Borromean windows of AAABB and its parts, in two-Yukawa wells

Particles move in the three-dimensional continuum at zero total momentum, with H = Σkᵢpᵢ² + gΣxᵢⱼ v(rᵢⱼ), p = −i∇ and v(r) = 2.5 exp(−2r)/r − exp(−r)/r. Here k = ħ²/2m is 1/2 for A and 1 for B, and x is 0.67 for AA, 1 for AB and 1.3 for BB. Like particles are bosons. For AAA, AAB, ABB, AAAB, AABB and AAABB, numbered as written, bound the critical g above which H has negative spectrum. Which can be bound while none of their parts is?

Bounds are rounded outwards (lower ones down, upper ones up), which can only narrow a proved window. The table's ratios come from the printed bounds, and are also rounded outwards.

Counting nodes at zero energy shows that p² + gv first binds at g₀ ∈ [7.5426, 7.5427]. So a pair binds at g₀(kᵢ + kⱼ)/x, which is in [11.257, 11.258] for AA, [11.313, 11.315] for AB and [11.604, 11.605] for BB.
If the kinetic energy T is at least Σaᵢⱼpᵢⱼ², with each pᵢⱼ conjugate to rᵢⱼ, then H ≥ 0 for g ≤ g₀ min(a/x). The naive shares (kᵢ + kⱼ)/(number of bodies − 1) drop each pair's overall motion, and Hall and Post's (kᵢ + kⱼ)(mᵢ + mⱼ)/Σm do not. Better still, take a simplex with squared edges Dᵢⱼ, put (Dⱼₗ − Dᵢₗ)/2Dᵢⱼ of each spectator's pₗ into pᵢⱼ, match T whenever pᵢ = −pⱼ and the rest vanish, and tune D until a is nearly proportional to x. Shares and their equations are exact rationals, used unrounded, and decimals of a/x are rounded down. In the other direction, a trial state has negative energy above g = ⟨T⟩/⟨−Σxv⟩.

AAA. For AA, the naive a/x = 0.7462 gives 5.628, and Hall and Post's 0.9950 gives 7.504.

AAB. For AA and AB, the naive a/x = (0.7462, 3/4) gives 5.628, and Hall and Post's (1.194, 9/10) gives 6.788. Edges D₁₂ = 14 and D₁₃ = 17 give p₁₂ = (p₁ − p₂)/2 and p₁₃ = (p₁ − p₃)/2 + (3/34)p₂. Matching needs
a₁₂ + (98/289) a₁₃ = 1
(1/4) a₁₂ + (389/289) a₁₃ = 3/2
so T = (484/729) p₁₂² + (1445/1458) (p₁₃² + p₂₃²). Now a/x ≥ (0.9909, 0.9910), and nothing binds up to 7.473.

ABB. For AB and BB, the naive a/x = (3/4, 10/13) gives 5.656, and Hall and Post's (9/8, 10/13) gives 5.802. Edges D₁₂ = 17 and D₂₃ = 20 give p₁₂ = (p₁ − p₂)/2 + (3/34)p₃ and p₂₃ = (p₂ − p₃)/2. Matching needs
(338/289) a₁₂ + (1/4) a₂₃ = 3/2
(200/289) a₁₂ + a₂₃ = 2
so T = (289/288) (p₁₂² + p₁₃²) + (47/36) p₂₃². Now a/x ≥ (1.003, 1.004), and nothing binds up to 7.565.

AAAB. For AA and AB, the naive a/x = (0.4975, 1/2) gives 3.752, and Hall and Post's (0.8528, 9/14) gives 4.848. Edges D₁₂ = 19 and D₁₄ = 23 give p₁₂ = (p₁ − p₂)/2 and p₁₄ = (p₁ − p₄)/2 + (2/23)(p₂ + p₃). Matching needs
(3/2) a₁₂ + 0.3412 a₁₄ ≈ 1
(1/2) a₁₂ + 1.6890 a₁₄ ≈ 1.5
so T = 0.4982 (p₁₂² + p₁₃² + p₂₃²) + 0.7406 (p₁₄² + p₂₄² + p₃₄²). Now a/x ≥ (0.7435, 0.7406), and nothing binds up to 5.586.

AABB. For AA, AB and BB, the naive a/x = (0.4975, 1/2, 20/39) gives 3.752, and Hall and Post's (0.9950, 3/4, 20/39) gives 3.868. Edges D₁₂ = 71, D₁₃ = 87 and D₃₄ = 102 give p₁₂ = (p₁ − p₂)/2, p₁₃ = (p₁ − p₃)/2 + (8/87)p₂ + (5/58)p₄ and p₃₄ = (p₃ − p₄)/2. Matching needs
a₁₂ + 0.6660 a₁₃ ≈ 1
(1/4) a₁₂ + 1.5217 a₁₃ + (1/4) a₃₄ ≈ 1.5
1.3746 a₁₃ + a₃₄ ≈ 2
so T ≈ 0.5062 p₁₂² + 0.7415 (p₁₃² + p₁₄² + p₂₃² + p₂₄²) + 0.9808 p₃₄². Now a/x ≥ (0.7555, 0.7414, 0.7544), and nothing binds up to 5.592.

AAABB. For AA, AB and BB, the naive a/x = (0.3731, 3/8, 5/13) gives 2.814, and Hall and Post's (0.7462, 9/16, 5/13) gives 2.901. Edges D₁₂ = 88, D₁₄ = 107 and D₄₅ = 125 give p₁₂ = (p₁ − p₂)/2, p₁₄ = (p₁ − p₄)/2 + (19/214)(p₂ + p₃) + (9/107)p₅ and p₄₅ = (p₄ − p₅)/2. Matching needs
(3/2) a₁₂ + 0.6764 a₁₄ ≈ 1
(1/2) a₁₂ + 1.8663 a₁₄ + (1/4) a₄₅ ≈ 1.5
2.0471 a₁₄ + a₄₅ ≈ 2
so T ≈ 0.4004 (p₁₂² + p₁₃² + p₂₃²) + 0.5904 (p₁₄² + p₁₅² + p₂₄² + p₂₅² + p₃₄² + p₃₅²) + 0.7913 p₄₅². Now a/x ≥ (0.5976, 0.5904, 0.6086), and nothing binds up to 4.453.

Sums of correlated Gaussians (their number and time in brackets) give upper bounds. The last column is the critical g relative to the g at which one of the cluster's pairs first binds, so it is at most 1.
cluster | critical g ≥ | ≤, small basis | ≤, large basis | ratio
AAA | 7.504 | 9.238 (8, 0.2 s) | 9.146 (32, 4.0 s) | [0.666, 0.813]
AAB | 7.473 | 9.352 (8, 0.1 s) | 9.127 (32, 1.5 s) | [0.663, 0.811]
ABB | 7.565 | 9.457 (8, 0.1 s) | 9.242 (32, 1.2 s) | [0.668, 0.817]
AAAB | 5.586 | 7.643 (6, 0.2 s) | 7.421 (28, 6.2 s) | [0.496, 0.660]
AABB | 5.592 | 7.598 (10, 0.7 s) | 7.452 (48, 16 s) | [0.496, 0.662]
AAABB | 4.453 | 6.430 (6, 1.6 s) | 6.249 (28, 28 s) | [0.395, 0.556]
AAA is bound with no bound part for 9.146 < g ≤ 11.257. AAB is bound with no bound part for 9.127 < g ≤ 11.257. ABB is bound with no bound part for 9.242 < g ≤ 11.313. AAAB is bound with no bound part for 7.421 < g ≤ 7.473. AABB is bound with no bound part for 7.452 < g ≤ 7.473. AAABB has negative spectrum before any pair does, but AAAB is only excluded up to 5.586, so which of them binds first is undecided.